20 + 12 unequal charges on the sphere S² with the Gaussian core exp(−3r²)

32 classical particles lie on the unit sphere in ℝ³: 20 of kind A with charge q = 1 and 12 of kind B with charge q = 3. A pair at chord distance r has the energy qq′ times exp(−3r²). Enclose the lowest total energy E₀.

Bounds are rounded outwards (lower ones down, upper ones up). Unless stated otherwise, gaps come from the printed bounds.

With t = x·y = 1 − r²/2, two unit charges have f(t) = exp(6t − 6). The zonal polynomials of S² are P₁ = t, P₂ = (3t² − 1)/2, P₃ = (5t³ − 3t)/2, P₄ = (35t⁴ − 30t² + 3)/8, … By the addition theorem, Σ_ij z_i z_j P_k(t_ij) ≥ 0 for any weights z.

First take z = q. Then any h = Σ c_k P_k ≤ f with c₁, c₂, … ≥ 0 gives E₀ ≥ [3136c₀ − 128h(1)]/2, as Σq = 56 and Σq² = 128. That is the Delsarte–Yudin problem for M = 49/2 ≈ 24.5 equal particles. If their low multipoles vanished, a particle's partners would have Σ t^j = M⟨t^j⟩ − 1, with the uniform average ⟨t^j⟩, that is −1, 7.1667, −1, 3.9, −1, 2.5, … The best h of degree m touches f at the nodes t of their Gauss or Radau rule, with weights w, and proves 64 Σ w f. The table skips some m, and uses the unrounded t and w.
m | t (w) | f(t) | lower bound
1 | −0.043 (23.5) | 0.001920 | 2.8
2 | −1 (5.84), 0.274 (17.66) | 6.144×10⁻⁶, 0.01284 | 14.5
3 | −0.599 (11.62), 0.502 (11.88) | 6.797×10⁻⁵, 0.05034 | 38.3
4 | −1 (2.56), −0.332 (11.83), 0.602 (9.11) | 6.144×10⁻⁶, 0.0003381, 0.09199 | 53.8
5 | −0.792 (6.29), −0.073 (10.17), 0.671 (7.04) | 2.143×10⁻⁵, 0.001601, 0.1390 | 63.63
7 | −0.888 (3.45), −0.455 (6.83), 0.157 (7.67), 0.716 (5.55) | 1.202×10⁻⁵, 0.0001617, 0.006357, 0.1814 | 67.61

A single h touches f at the same t for all pairs, whatever their charges. Instead give pairs of the kinds a and b their own h_ab = c_ab + Σ G_k[a, b] P_k ≤ f. If the matrices G_k are positive semidefinite, each multipole term T_k = ½ Σ_ij q_i q_j G_k[a_i, a_j] P_k(t_ij) is nonnegative, and E is a constant plus Σ_pairs qq′(f − h_ab) + Σ T_k. A certificate of degree 4, checked in interval arithmetic, is
h_AA = 0.05871 + 0.1745 P₁ + 0.1922 P₂ + 0.1528 P₃ + 0.0763 P₄
h_AB = 0.0568 + 0.1539 P₁ + 0.1661 P₂ + 0.1216 P₃ + 0.0526 P₄
h_BB = 0.0528 + 0.1358 P₁ + 0.1436 P₂ + 0.0982 P₃ + 0.0376 P₄
The G_k pass an exact positivity test, with determinants 1.2×10⁻⁵, 1.1×10⁻⁵, 0.00022, 0.00010. The constant is qq′c_ab for each pair, less ½q² Σ_k G_k[a, a] for each particle:
E₀ ≥ 190 × 0.05871 + 720 × 0.0568 + 594 × 0.0528 − 10 × 0.5958 − 54 × 0.4152 = 55.0353.

Semidefinite programs give the best certificates. The middle columns are the dual optimum's nearest shell with at least 0.05 partners, as t (partners), and are uncertified.
degree | A around A | A around B | B around B | lower bound | seconds
1 | −0.001 (19) | −0.033 (20) | −0.066 (11) | 2.9 | 0.09
2 | 0.332 (14.99) | 0.286 (14.52) | 0.241 (8.49) | 14.7 | 0.1
4 | 0.689 (9.14) | 0.614 (6.41) | 0.549 (4.95) | 55.08 | 0.2
7 | 0.856 (5.64) | 0.684 (3.05) | 0.635 (4.12) | 69.011 | 0.3
10 | 0.888 (4.36) | 0.67 (1.87) | 0.643 (4.51) | 69.310 | 0.5
16 | 1 (0.23) | 0.669 (1.87) | 0.643 (4.51) | 69.316 | 0.9
24 | 1 (0.22) | 0.676 (1.85) | 0.643 (4.5) | 69.321 | 1.4

The best of 800 numerical descents (point group C1) has its nearest pairs in these ranges (up to four in a row).
pairs | t (partners) | energy of all such pairs
A around A | 0.98 to −0.32 (16), −0.42 to −0.77 (2.3), −0.83 to −0.98 (0.7) | 25.0032
A around B | 0.8 to 0.68 (2.33), 0.57 to 0.5 (0.67), 0.43 to −1 (17) | 19.6396
B around B | 0.66 to 0.59 (4), 0.25 (0.17), 0.19 to −0.05 (2.5), −0.16 to −0.23 (1.67) | 24.9684
So 69.321 ≤ E₀ ≤ 69.612. Relative to the correlation energy (the 55.72 saved over random positions), the gap is 3.6% with a single h of degree 7, and with matrices 120% at degree 1, 99% at 2, 26% at 4, 1.1% at 7, 0.54% at 10, 0.53% at 16 and 0.52% at 24.

From unrounded values, the last gap comes from f − h on AB pairs (30%), f − h on BB pairs (18%), T₆ (8%), T₅ (6%) and other terms, each no larger (38% in all). In the degree-24 certificate, the top eigenvectors of G₁, G₂, …, times the charges, weight a B 2.81, 2.77, 2.68, 2.53, 2.21, 1.7, 0.74, −0.5 times as much as an A, against the charge ratio 3.